A moment bootstrap for the Kondo–Hubbard model on the diamond lattice at n = 5/8

Spin-½ electrons move on an infinite three-dimensional lattice with sites A and B in each cell. Each site i also has a localized spin ½, labelled i′. Each cell's bonds, with the far end's cell offset in brackets, are A–B, B–A(1,0,0), B–A(0,1,0), B–A(0,0,1). Each site has four bonds.

  H = −Σ_bonds t T_ij + Σ_sites [U d_i + J_K S_i·S_i′],

with T_ij = Σ_σ (c†_iσ c_jσ + h.c.), n_i = n_i↑ + n_i↓, d_i = n_i↑ n_i↓ and S_i the spin at i. Here t = 1, U = 12 and J_K = 0.5. There are n = 5/8 electrons per site, or 5/4 per cell, and e is the ground-state energy per site. Which families of operators raise the lower bound on e most?

Bounds on e are rounded outwards (lower ones down, upper ones up). Gaps and percentages come from the rounded bounds.

For any operators O_a, the matrix ⟨O_a† O_b⟩ is positive semidefinite. The expectation values (moments) of a ground state averaged over the symmetries of H obey this. So the least energy of all symmetric moments that do, and that have the given density, is a lower bound, which a sum of squares certifies. Sites are named by position, so B100 is site B of cell (1,0,0). The equation of motion
  [c↑(A111), H] = −[c↑(B011) + c↑(B101) + c↑(B110) + c↑(B111)] + 12 n↓(A111) c↑(A111) + 0.25(S(A111′)·σ c(A111))↑
suggests which O to try, with σ the Pauli matrices.

Positive density matrices on single bonds, kept throughout, give e ≥ −2.1012. At that optimum the amplitudes g = ⟨c†_i↑ c_j↑⟩ around the unprimed orbital of a site have Σg² = 4 × 0.286² ≈ 0.327, above Pauli's limit ⟨n↑⟩(1 − ⟨n↑⟩) = 0.313 × 0.687 ≈ 0.215. Operators are taken from windows: those of radius 0 to 2, counted in bonds, around the sites A000 B000 hold 2, 8 and 26 sites. Taking as O every c_i and c†_i in the largest window gives −1.7719. That optimum has Σg² = 4 × 0.198² ≈ 0.157. The orbital is empty, spin up, spin down or doubly occupied with probabilities 0.376, 0.3115, 0.3115 and 0.001, for which Cauchy–Schwarz allows 0.3115(√0.376 + √0.001)² ≈ 0.130, so no state has these moments. Adding b_iσ = (2n_i,−σ − 1)c_iσ and S_i′ c_i gives −1.3514. With windows of radius 0, 1 and 2 this bound is −2.1012, −1.3889 and −1.3514.

Upper bounds come from trial states. Uncorrelated sites, filled at random so as to minimize just the on-site terms, have energy −15/64. A Fermi sea among frozen local spins (a net spin of 0.19 per site) gives e ≤ −0.8875. Separate rods holding 5/8 of the bonds, in matrix-product states of bond dimension 50, give e ≤ −0.8582. A gap is the distance from a lower bound to −0.8875, relative to the energy −15/64 + 0.8875 ≈ 0.6531 gained over the uncorrelated sites.

Each round now tries every remaining family and keeps the best. One-site operators fill the window of radius 2, and the others that of radius 1, which has 7 bonds. Here a pair i, j is a bond; a triple i, j, k is any three connected sites; l is two bonds from i; ñ_i = n_i − 1. Adjoints and all spin components are included, and an index may be primed. The 3-site ρ is the density matrix of the sites A000 B000 A001. A ground state also has ⟨[H, O]⟩ = 0, which is tried for number-conserving O of low degree whose equation needs no new moments. Each entry is the rise of the rounded lower bound, in percent of the distance 0.4639 from −1.3514 to the upper bound, and 0 stands for anything under 0.05.
family | new moments at first | round 1 | round 2 | round 3 | round 4 | round 5
{n_i, n_i², S_i S_i′, S_i, c†_i c_j} | 178 | 0 | 0.1 | 0.2 | 0 | 0
{c_i c_i, c_i c_j} | 24 | 0 | 0 | 0 | 0 | 0
ñ_i c_j | 52 | 11.0 | 0.5 | 2.6 | kept | kept
S_i c_j | 166 | 23.4 | kept | kept | kept | kept
c†_i c_j c_j | 52 | 0.2 | 0.9 | 0.8 | 1.1 | kept
S_i S_j | 73 | 0 | 0 | 0 | 0 | 0
S_i b_j | 166 | 15.8 | 3.0 | kept | kept | kept
c_i c_j c_k | 44 | 0 | 0 | 0 | 0 | 0
c†_i c_l | 29 | 0 | 0 | 0 | 0 | 0
3-site ρ | 717 | 0.2 | 0.4 | 0.8 | 0.5 | 0.4
⟨[H, O]⟩ = 0 | 0 | 0 | 0 | 0 | 0 | 0.2
Once S_i b_j is in, the gain from ñ_i c_j grows from 0.5% to 2.6%. Once S_i c_j is in, the gain from c†_i c_j c_j grows from 0.2% to 0.9%. Most of what S_i b_j offered in round 1 is also supplied by S_i c_j. Most of what ñ_i c_j offered in round 1 is also supplied by S_i c_j.

In the ladder each row adds to those above it. The last columns are some uncertified means at one optimum. Sums and limits use their unrounded values.
added | moments | largest matrix | seconds for this solve alone | lower bound | gap | S_i·S_i′ | d_i | T_ij | Σg² | its Cauchy–Schwarz limit
bonds only | 36 | 10 | <0.1 | −2.1012 | 186% | −0.218 | 0.025 | 1.144 | 0.327 | 0.179
c_i | 47 | 26 | <0.1 | −1.7719 | 135% | −0.398 | 0.001 | 0.793 | 0.157 | 0.130
{b_i, S_i′ c_i} | 116 | 78 | 0.3 | −1.3514 | 71% | −0.202 | 0.001 | 0.632 | 0.100 | 0.130
S_i c_j | 282 | 106 | 0.7 | −1.2430 | 54% | −0.258 | 0.006 | 0.593 | 0.088 | 0.148
S_i b_j | 514 | 134 | 4 | −1.2289 | 52% | −0.255 | 0.008 | 0.597 | 0.089 | 0.152
ñ_i c_j | 604 | 148 | 4 | −1.2167 | 50% | −0.254 | 0.008 | 0.594 | 0.088 | 0.153
c†_i c_j c_j | 700 | 162 | 6 | −1.2118 | 50% | −0.242 | 0.008 | 0.596 | 0.089 | 0.154
3-site ρ | 1325 | 162 | 21 | −1.2098 | 49% | −0.236 | 0.009 | 0.597 | 0.089 | 0.154
all the others at once | 1835 | 162 | 25 | −1.2078 | 49% | −0.240 | 0.009 | 0.599 | 0.090 | 0.155

From the bound −1.2098 after round 5, leaving out {b_i, S_i′ c_i} costs 0.1289; c_i costs 0.1266; S_i c_j costs 0.0470; S_i b_j costs 0.0192; ñ_i c_j costs 0.0093; c†_i c_j c_j costs 0.0044; 3-site ρ costs 0.0020.

The gap 0.3203 of the best bound splits among the terms of H by the difference of their uncertified means:
term | coefficient per site | mean in the bound | in the best trial state | part of the gap
S_i·S_i′ | 0.5 | −0.24007 | −0.15625 | 0.042
d_i | 12 | 0.00914 | 0.00000 | −0.110
T_ij | −2 | 0.59868 | 0.40470 | 0.388

Result: −1.2078 ≤ e ≤ −0.8875, a gap of 49%.